Choosing moments to bound the energy of the dication of dibenzofulvene in the Pariser–Parr–Pople model

The neutral parent is C₁₄H₁₀, with the SMILES C=C1c2ccccc2-c2ccccc21. Its 14 carbons, numbered in that order, have one π orbital each, and the 16 bonds are 1–2–…–14, 2–14, 3–8 and 9–14. The Hamiltonian is H = −Σ tᵢⱼhᵢⱼ + U Σ nᵢ↑nᵢ↓ + Σ Vᵢⱼ(nᵢ − 1)(nⱼ − 1), where hᵢⱼ = Σσ (c†ᵢσ cⱼσ + h.c.) hops along a bond. The hopping tᵢⱼ is 2.6 eV on 1–2, 2.2 eV on 2–3, 2–14 and 8–9, and 2.4 eV on the other bonds, with U = 11.26 eV. The geometry is idealized as flat, with bonds of 1.4 Å, regular rings and radial bonds from the rings. The last sum has each pair of atoms once. At r Å apart, Vᵢⱼ is Ohno's form U/√(1 + (Ur/14.4)²) rounded to 0.01 eV, which at the shortest distances gives 7.59 eV at 1.40 Å, 5.54 eV at 2.265 Å and 5.25 eV at 2.425 Å.

E₀ is the lowest energy of this finite lattice model with 12 π electrons. Which of nine families of constraints raise a lower bound on it most?

Bounds are rounded outwards (lower ones down, upper ones up), and in the table of candidates, shares between 1.5% and 2% are rounded down. Unless stated otherwise, gaps and percentages come from the printed numbers.

The Hückel levels are −5.884, −4.553, −3.709, −3.074, −2.400, −1.741, −1.653, 1.190, 2.049, 2.400, 3.107, 3.660, 5.222 and 5.387 eV, so 12 free electrons close a shell below a gap of 0.088 eV, at a total of −42.72 eV. With the interaction, the best determinant found, with Sᶻ = 1, gives E₀ ≤ −30.011 eV, and a matrix-product state of bond dimension 200 gives E₀ ≤ −31.710 eV. Their difference, 1.699 eV, serves as the correlation energy.

A ground state makes the matrix ⟨A†B⟩ positive semidefinite for A, B in any list of operators, and has ⟨A†(Σnᵢ − 12)⟩ = 0, so the least ⟨H⟩ under these conditions is a lower bound. The first list has 1, cᵢσ, nᵢ, nᵢ↑nᵢ↓, cᵢ↑cᵢ↓, the spins Sᵢ and their adjoints. Averaging over spin rotations and the symmetry (3↔14, 4↔13, 5↔12, 6↔11, 7↔10, 8↔9) leaves 353 unknown moments, and the bound is −42.372 eV. No state has the optimal moments found. They make atom 3 empty, single and double with probabilities p₀ = 0.053, p₁ = 0.947 and p₂ = 0.000, for which Cauchy–Schwarz limits √(⟨h₂₃⟩² + ⟨h₃₄⟩² + ⟨h₃₈⟩²) to √(8p₁)(√p₀ + √p₂) = 0.63, yet they have √(0.830² + 1.222² + 0.935²) = 1.75.

At atom 2 the equations of motion are
  [c₂↑, H] = −2.6c₁↑ − 2.2c₃↑ − 2.2c₁₄↑ + 11.26n₂↓c₂↑ + φc₂↑,
  [n₂↓c₂↑, H] = 11.26n₂↓c₂↑ + φn₂↓c₂↑ − 2.6(n₂↓c₁↑ − S⁻₂c₁↓ + c†₁↓c₂↑c₂↓) − 2.2(n₂↓c₃↑ − S⁻₂c₃↓ + c†₃↓c₂↑c₂↓) − 2.2(n₂↓c₁₄↑ − S⁻₂c₁₄↓ + c†₁₄↓c₂↑c₂↓),
where φ = 7.59(n₁ − 1) + 7.59(n₃ − 1) + 7.59(n₁₄ − 1) + 5.54(n₈ − 1) + … is the potential of the other atoms.
They suggest some of these nine candidates, each taken together with adjoints, spin-rotated images and i ↔ j:
- Hubbard operators: nᵢ↓cᵢ↑ on the 14 atoms
- bond hops: c†ᵢσ cⱼσ′ on the 16 bonds
- bond pairs: cᵢσ cⱼσ′ on the 16 bonds
- spin-dressed electrons: Sᶻᵢcⱼ↑ + S⁻ᵢcⱼ↓ on the 16 bonds
- charge-dressed electrons: nᵢcⱼ↑ on the 16 bonds
- pair-dressed holes: c†ⱼ↓cᵢ↑cᵢ↓ on the 16 bonds
- exchange operators: Sᵢ·Sⱼ on the 16 bonds
- assisted hops: Σσ (nᵢ,−σ − ½)c†ᵢσ cⱼσ on the 16 bonds
- three-site density matrices: ρ ⪰ 0 on the 23 connected triples

Each round tries every candidate left. The table gives the share of the remaining gap that it closes, and the best is kept. A row ends when its family is kept, and too large means over 3500 moments. We stop after five rounds. Figures for sets whose bounds aren't printed use unrounded values.

candidate | round 1 | round 2 | round 3 | round 4 | round 5
Hubbard operators | 28% | 9% | 5% | 4% | 11%
bond hops | 58%
bond pairs | 16% | 5% | 15% | 1.8% | 3%
spin-dressed electrons | 0% | 16%
charge-dressed electrons | 17% | 4% | 8% | 11%
pair-dressed holes | 13% | 7% | 16% | 7% | too large
exchange operators | 0% | 1% | 2% | 1.5% | 1%
assisted hops | 16% | 7% | 11% | 6% | too large
three-site density matrices | 47% | 14% | 23%

round | added | moments | largest block | seconds for the kept set | E₀ ≥ | gap/correlation energy
1 | bond hops | 903 | 33 | 1.7 | −36.169 | 262%
2 | spin-dressed electrons | 1305 | 33 | 3.1 | −35.469 | 221%
3 | three-site density matrices | 1978 | 33 | 6.8 | −34.621 | 171%
4 | charge-dressed electrons | 2712 | 42 | 17 | −34.296 | 152%
5 | Hubbard operators | 3084 | 50 | 27 | −34.003 | 135%

The spin-dressed electrons work together with the bond hops: they raise the bound by under 0.001 eV in round 1, but by 0.700 eV in round 2. Once the bond hops are in, the gain from three-site density matrices falls from 5.009 eV to 0.617 eV. Leaving one family out of the final set multiplies its gap by 1.43 (bond hops), 1.19 (spin-dressed electrons), 1.15 (three-site density matrices), 1.21 (charge-dressed electrons) and 1.13 (Hubbard operators).

Here are some uncertified moments of the optima found, beside the symmetry-averaged trial state's. Some spin correlations are left out.

moment | round 1 | round 2 | round 5 | trial state
⟨n₁⟩ | 0.638 | 0.622 | 0.611 | 0.614
⟨n₂⟩ | 0.987 | 0.975 | 0.976 | 0.957
⟨n₃⟩ | 0.940 | 0.952 | 0.952 | 0.992
⟨n₄⟩ | 0.834 | 0.838 | 0.844 | 0.813
⟨n₅⟩ | 0.819 | 0.816 | 0.812 | 0.806
⟨n₁↑n₁↓⟩ | 0.023 | 0.027 | 0.027 | 0.032
⟨n₂↑n₂↓⟩ | 0.181 | 0.199 | 0.215 | 0.207
⟨n₃↑n₃↓⟩ | 0.131 | 0.168 | 0.181 | 0.214
⟨n₄↑n₄↓⟩ | 0.088 | 0.107 | 0.118 | 0.117
⟨n₅↑n₅↓⟩ | 0.093 | 0.100 | 0.109 | 0.116
⟨h₁₂⟩ | 1.392 | 1.377 | 1.340 | 1.339
⟨h₂₃⟩ | 0.880 | 0.860 | 0.854 | 0.803
⟨h₃₄⟩ | 1.152 | 1.143 | 1.152 | 1.188
⟨h₃₈⟩ | 1.039 | 1.016 | 0.949 | 0.942
⟨h₄₅⟩ | 1.166 | 1.164 | 1.149 | 1.063
⟨S₁·S₂⟩ | – | −0.206 | −0.204 | −0.203
⟨S₂·S₃⟩ | – | −0.097 | −0.096 | −0.072
⟨S₃·S₄⟩ | – | −0.189 | −0.210 | −0.180
⟨S₃·S₈⟩ | – | −0.123 | −0.119 | −0.107

The mean occupations per one-electron orbital, each rounded on its own, are:

level | round 1 | round 2 | round 5 | trial state
−5.884 | 1.996 | 1.991 | 1.988 | 1.981
−4.553 | 1.969 | 1.970 | 1.974 | 1.960
−3.709 | 1.949 | 1.955 | 1.944 | 1.943
−3.074 | 1.994 | 1.980 | 1.927 | 1.863
−2.400 | 1.990 | 1.944 | 1.831 | 1.813
−1.741 | 1.204 | 1.179 | 1.153 | 1.114
−1.653 | 0.877 | 0.868 | 1.000 | 1.070
1.190 | 0.004 | 0.023 | 0.051 | 0.073
2.049 | 0.009 | 0.022 | 0.029 | 0.044
2.400 | 0.001 | 0.017 | 0.029 | 0.049
3.107 | 0.001 | 0.015 | 0.024 | 0.034
3.660 | 0.004 | 0.016 | 0.020 | 0.026
5.222 | 0.001 | 0.011 | 0.014 | 0.015
5.387 | 0.0004 | 0.011 | 0.016 | 0.015

With the multipliers checked in interval arithmetic, the families kept give −34.003 ≤ E₀ ≤ −31.710 eV.